An electron in a fourfold-symmetric island with 14 facets

In nm, the crystal is cut out by z ≥ 0, z ≤ 1, x + y ≤ 2, x + 2z ≤ 3 and x + y + 3z ≤ 4, with their images under x → −x, y → −y and x ↔ y. Bound the lowest eigenvalue λ of the continuum −∇² with hard walls, and the confinement energy 38.1λ/m meV for an effective mass of m = 0.13 electron masses.

Bounds are rounded outwards (lower ones down, upper ones up). Gaps, percentages and energies in meV come from the printed bounds.

facet | copies | corners | area | distance from (0, 0, 1/2) | copies×area/distance
z = 0 | 1 | (0, −2, 0), (2, 0, 0), (0, 2, 0), (−2, 0, 0) | 8 | 1/2 | 16
z = 1 | 1 | (0, −1, 1), (1, 0, 1), (0, 1, 1), (−1, 0, 1) | 2 | 1/2 | 4
x + y = 2 | 4 | (2, 0, 0), (0, 2, 0), (0, 2, 1/2), (1/3, 5/3, 2/3), (5/3, 1/3, 2/3), (2, 0, 1/2) | 23√2/18 | √2 | 46/9
x + 2z = 3 | 4 | (5/3, −1/3, 2/3), (2, 0, 1/2), (5/3, 1/3, 2/3), (1, 0, 1) | √5/6 | 2√5/5 | 5/3
x + y + 3z = 4 | 4 | (1, 0, 1), (5/3, 1/3, 2/3), (1/3, 5/3, 2/3), (0, 1, 1) | 7√11/18 | 5√11/22 | 308/45

The volume is 4/3 + 1/3 + 92/27 + 4/9 + 35/27 = 184/27, and a ball of that volume has a lower level (Faber–Krahn), so λ ≥ 7.134. A trial state that is constant on scaled copies of the surface gives λ ≤ π²Σ(area/distance)/(3×volume) ≈ π²×33.622/(3×6.8148), at most 16.24.

The section at height z has the area S = 8 for 0 ≤ z ≤ 1/2, 4 + 16z − 16z² for 1/2 ≤ z ≤ 2/3 and 28 − 40z + 14z² for 2/3 ≤ z ≤ 1. By Faber–Krahn in the plane it costs at least V = (2.4048255…)²π/S, so the lowest level of −f″ + Vf is a lower bound. With each slab's least V, integrate −f″ + Vf = 12.2f downwards from f(1) = 0:

down to z | largest S | V ≥ | −f′/f
0.95 | 2.635 | 6.89 | 19.9
0.9 | 3.340 | 5.43 | 9.78
0.85 | 4.115 | 4.41 | 6.29
0.8 | 4.960 | 3.66 | 4.45
0.75 | 5.875 | 3.09 | 3.26
0.7 | 6.860 | 2.64 | 2.39
0.65 | 7.640 | 2.37 | 1.69
0.6 | 7.840 | 2.31 | 1.10
0.55 | 7.960 | 2.28 | 0.565
0.5 | 8.000 | 2.27 | 0.062
0.45 | 8.000 | 2.27 | −0.437
0.4 | 8.000 | 2.27 | −0.959
0.35 | 8.000 | 2.27 | −1.53
0.3 | 8.000 | 2.27 | −2.20
0.25 | 8.000 | 2.27 | −3.04
0.2 | 8.000 | 2.27 | −4.19
0.15 | 8.000 | 2.27 | −5.94
0.1 | 8.000 | 2.27 | −9.20
0.05 | 8.000 | 2.27 | −18.1
0 | 8.000 | 2.27 | −210

With no node, λ ≥ 12.2. Among states even under x → −x and y → −y, Liu's Crouzeix–Raviart bound (9416 faces) puts the first two levels above 11.5 and 18.1. Given the second, Lehmann–Goerisch turns each Ritz upper bound into a lower one, here with polynomials on 78 tetrahedra:

degree | functions | lower | upper | gap/upper | time
2 | 89 | 12.64 | 13.33 | 5.2% | 20 ms
3 | 315 | 13.103 | 13.146 | 0.33% | 40 ms
4 | 766 | 13.126 | 13.138 | 0.091% | 0.1 s
6 | 2655 | 13.1333 | 13.1358 | 0.019% | 0.6 s

With 13.1333 ≤ λ ≤ 13.1358, the energy is 3849.06 to 3849.80 meV, of which Faber–Krahn proves 54% and the slices 93%. The lowest level that is odd under x → −x lies in [17.736, 17.763], by the same method, so it is 1348.2 to 1356.9 meV higher.